Bose–Hubbard model on the square lattice with diagonals at filling 2

Each site of the infinite square lattice with diagonals (both diagonals of every square are bonds) holds any number of bosons, n = b†b. A site has 4 side bonds and 4 diagonal bonds.
H = −Σ_side K_ij − Σ_diagonal K_ij + Σ u_i, with K_ij = b_i†b_j + h.c. and u = 50n(n − 1).
Bound e, the lowest energy per site at mean density ⟨n⟩ = 2.

Bounds and percentage ranges are rounded outwards (lower ends down, upper ends up). Gaps and other percentages come from the printed numbers.

Anderson's bound writes H as a sum of overlapping cluster Hamiltonians h, each at least its lowest level. A chemical potential handles the density: replacing u by v = u − 110n shifts e by −220. Each h conserves N = Σ n, so small N can be diagonalized (levels at or near the minimum are rounded down, to certified floors). For the tail of large N, h is bounded by a sum of one-site floors, since ±K_ij ≤ n_i + n_j.
A side bond has h = −K₁₂ + (1/8)(v₁ + v₂). On |2, 2⟩, |3, 1⟩, |4, 0⟩ (symmetrized) it is [−30, −2√3, 0; −2√3, −35/2, −2; 0, −2, 20]. For N = 0…4 the lowest levels are 0, −14.75, −27.812, −30.861, −30.9008. For whole n the floor is 6.25n² − 21n ≥ 10n − 37 on each end, so h ≥ 10N − 74, which is at least −24 from N = 5 on.
A diagonal bond has the same h as a side bond.
So e ≥ 220 + 2 × (−30.9008) + 2 × (−30.9008) ≥ 96.396.

Trial states bound e from above. The best Gutzwiller product of one-site states that was found has n = 2. On-site energy 100 and hopping 0 give e ≤ 100.000. Products of clusters of 2 sites, holding 1/4 of the diagonal bonds, give 99.941. Those of 3 sites, holding 1/3 of the side bonds and 1/6 of the diagonal bonds, give 99.875. Those of 4 sites, holding 1/2 of the side bonds and 1/4 of the diagonal bonds, give 99.801. A pair gas starts from n = 2 everywhere, with energy 100. Exciting a bond to (|3, 1⟩ + |1, 3⟩)/√2 costs Δ = 100, with matrix element τ = 2√3 on side and diagonal bonds. Let ψ be the square root of a distribution that excites disjoint bonds with weight y² each, y = 0.034. As ψ ≥ 0 and no off-diagonal element of H is positive, other hops can be dropped, and a bond that is excited with probability w adds at most w(Δ − 2τ/y). The monomer–dimer recursion gives w ≥ 0.001136. With 2 and 2 bonds per site that adds at most −0.471, so e ≤ 99.529.

In the table, a cluster's bonds first have equal weights within a class, each with its share of its ends. Then each u, n and bond gets its own weight. The chemical potential is optimized for every entry. Sectors up to the listed N are certified one by one, on symmetric states, which hold the lowest level by Perron–Frobenius. A 4-clique is four mutually bonded sites, and also counts as two triangles on one bond. Gaps from the reweighted bounds to 99.529 are relative to T = 0.926, the size of the retained hopping energy in the pair gas.
clusters | sites | N ≤ | states in the largest sector | e ≥ (equal) | e ≥ (reweighted) | gap | seconds
bonds | 2, 2 | 24 | 13 | 96.396 | 96.396 | 338% | 0.2
triangles | 3 | 9 | 30 | 97.683 | 97.751 | 192% | 0.2
4-cliques | 4 | 12 | 72 | 98.240 | 98.240 | 139% | 0.09
two triangles on one bond | 4, 4, 4 | 12 | 252 | 98.210 | 98.337 | 129% | 1

Once averaged over the lattice's symmetries, a state has the same ⟨n⟩, ⟨u⟩ and ⟨K⟩ throughout each class, and reweighting exploits that. The optimum of the equally weighted two triangles on one bond has these uncertified averages:
part | averages | its best share of the class's u or K
α: 2 sites of degree 2 | ⟨n⟩ = 2.00, ⟨u⟩ = 101.92 | 0.06
β: 1 site of degree 3 | ⟨n⟩ = 2.00, ⟨u⟩ = 101.91 | 0.03
γ: 1 site of degree 3 | ⟨n⟩ = 2.00, ⟨u⟩ = 102.30 | 0.41
2 side bonds α–β | ⟨K⟩ = 0.90 | <0.01
2 diagonal bonds α–γ | ⟨K⟩ = 1.05 | 0.67
1 side bond β–γ | ⟨K⟩ = 0.87 | 0.34
δ: 4 sites of degree 3 | ⟨n⟩ = 2.00, ⟨u⟩ = 102.06 | 0.29
4 side bonds δ–δ | ⟨K⟩ = 0.85 | 0.38
2 diagonal bonds δ–δ | ⟨K⟩ = 1.06 | 0.19
ε: 2 sites of degree 2 | ⟨n⟩ = 2.00, ⟨u⟩ = 101.98 | 0.03
ζ: 2 sites of degree 3 | ⟨n⟩ = 2.00, ⟨u⟩ = 102.16 | 0.18
2 side bonds ε–ζ | ⟨K⟩ = 0.84 | 0.14
2 diagonal bonds ε–ζ | ⟨K⟩ = 1.12 | 0.14
1 side bond ζ–ζ | ⟨K⟩ = 0.86 | 0.14
After reweighting, ⟨u⟩ = 102.05 on sites, ⟨K⟩ = 0.93 on side bonds and ⟨K⟩ = 0.93 on diagonal bonds. Leaving the weights of n, of u or of the bonds unoptimized gives 98.224, 98.212 or 98.240. With all weights free, also making equivalent sites agree on every P(n) up to n = 5 adds nothing visible. Thus 98.337 ≤ e ≤ 99.529, and the Gutzwiller bound is too high by 50% to 180% of T.

With the hopping scaled by s, using reweighted two triangles on one bond:
s | e ≥ | Gutzwiller e ≤ | its largest |⟨b⟩|
1/4 | 99.914 | 100.000 | 0
1/2 | 99.633 | 100.000 | 0
3/4 | 99.120 | 100.000 | 0
5/4 | 97.257 | 100.000 | 0
3/2 | 95.870 | 99.573 | 0.65
2 | 92.230 | 96.852 | 0.94
As e is concave in s, the true hopping energy at s = 1 is at least (92.23 − 99.529)/1 = −7.299 and at most (99.529 − 99.914)/0.75 < −0.513.